The order of the low levels of He₂H³⁺ (triangle with sides R and 3R/2 at 90°, R = 1.25 bohr)

Two electrons move in the continuum around fixed nuclei: He(1) is a distance R from H and He(2) is 3R/2 from it, at an angle of 90°, where R = 1.25. In atomic units Ĥ = h₁ + h₂ + 1/r₁₂, with h = −∇²/2 − 2/r_He(1) − 1/r_H − 2/r_He(2). Energies omit the nuclear repulsion, 2/1.25 + 2/1.875 + 4/2.253 ≈ 4.442. The point group is Cs, with He(1) at (1.06, 0, 0), H at (0.18, −0.88, 0) and He(2) at (−1.15, 0.44, 0). Levels are numbered 1¹A′, 2¹A′, … in each sector. How much of their order can be proved?

Bounds are rounded outwards (lower ones down, upper ones up). Gaps come from the printed numbers.

The states of h below −0.97 are counted by the eigenvalues above 1 of its Birman–Schwinger kernel. Expanding that in 1518 Sturmians, with a bound on the rest, shows that eigenvalue number 14 is at most 0.979, so there are only 13: 9×a′ + 4×a″. Gaussian orbitals |i⟩ approximate those, and 9×a′ + 3×a″ more allow for correlation. Bounds on their residuals prove h ≥ Σ eᵢ|i⟩⟨i| − 0.97(1 − P), where P projects on all 25. These are the main ones used below, with their radius about the centre of charge, their mean inverse distance from each kind of centre (which shows where they sit) and their e:

orbital | √⟨r²⟩ | ⟨1/r_He(1)⟩ | ⟨1/r_H⟩ | ⟨1/r_He(2)⟩ | e
1a′ | 1.20 | 1.64 | 0.93 | 0.70 | −3.833
2a′ | 1.42 | 0.81 | 0.60 | 1.77 | −3.367
3a′ | 1.53 | 0.85 | 1.23 | 0.59 | −2.297
1a″ | 1.83 | 0.62 | 0.62 | 0.54 | −1.905
4a′ | 1.9 | 0.73 | 0.57 | 0.70 | −1.753

Without repulsion a configuration has its bare energy, the sum of its e. A state with an electron outside P is only known to lie above −3.833 − 0.97 = −4.803, a ceiling on every bound from these orbitals. Bazley's projection restores part of the repulsion: by Cauchy–Schwarz, 1/r₁₂ is at least the operator that is (Q r₁₂ Q)⁻¹ on a set Q of configurations and 0 elsewhere, so that replacement lowers every level. Here Q holds all 625 products, and the true Ĥ in the same space gives upper bounds (17 s). Each gap is relative to the level's distance below the one-electron ion at −3.830.

level | leading configuration (uncertified) | its bare energy | lower | upper | gap
1¹A′ | (1a′)² 73% | −3.833 − 3.833 = −7.666 | −6.898 | −6.872 | 0.85%
1³A′ | 1a′ 2a′ over 99% | −3.833 − 3.367 = −7.200 | −6.721 | −6.710 | 0.38%
2¹A′ | 1a′ 2a′ 67% | −3.833 − 3.367 = −7.200 | −6.332 | −6.262 | 2.9%
3¹A′ | (2a′)² 78% | −3.367 − 3.367 = −6.734 | −5.806 | −5.730 | 4.0%
2³A′ | 1a′ 3a′ 97% | −3.833 − 2.297 = −6.130 | −5.555 | −5.541 | 0.82%
4¹A′ | 1a′ 3a′ 81% | −3.833 − 2.297 = −6.130 | −5.391 | −5.345 | 3.0%
1³A″ | 1a′ 1a″ 96% | −3.833 − 1.905 = −5.738 | −5.226 | −5.213 | 0.94%
1¹A″ | 1a′ 1a″ 92% | −3.833 − 1.905 = −5.738 | −5.165 | −5.142 | 1.8%
3³A′ | 2a′ 3a′ 96% | −3.367 − 2.297 = −5.664 | −5.155 | −5.141 | 1.1%
5¹A′ | 2a′ 3a′ 77% | −3.367 − 2.297 = −5.664 | −5.107 | −5.082 | 2.0%
4³A′ | 1a′ 4a′ 95% | −3.833 − 1.753 = −5.586 | −5.055 | −5.029 | 2.2%

The same calculation puts every other level at −4.964 or above, so exactly 6·1 + 5·3 = 21 states lie lower, counting each level's spin and spatial degeneracy. The proved order is 1¹A′ < 1³A′ < 2¹A′ < 3¹A′ < 2³A′ < 4¹A′ < 1³A″ < {1¹A″, 3³A′} < 5¹A′ < 4³A′, with overlapping enclosures in braces.

Separate Temple–Lehmann bounds with correlated Gaussians narrow 1¹A′ to [−6.874710, −6.874514], 1³A′ to [−6.7104786, −6.7104377] and 1³A″ to [−5.21657, −5.21552].

Where one configuration makes up at least half of both a triplet and a singlet of the same symmetry, the best of these enclosures test Hund's rule. The means are those of the pure configuration in each spin:

configuration | levels | ⟨r₁₂⟩ | ⟨1/r₁₂⟩ | singlet − triplet | lower level
1a′ 2a′ | 1³A′, 2¹A′ | 2.23, 1.54 | 0.493, 0.949 | [0.3784377, 0.4484786] | triplet
1a′ 3a′ | 2³A′, 4¹A′ | 1.89, 1.59 | 0.614, 0.869 | [0.150, 0.210] | triplet
1a′ 1a″ | 1³A″, 1¹A″ | 2.11, 1.90 | 0.554, 0.673 | [0.05052, 0.07457] | triplet
2a′ 3a′ | 3³A′, 5¹A′ | 2.15, 2.01 | 0.535, 0.650 | [0.034, 0.073] | triplet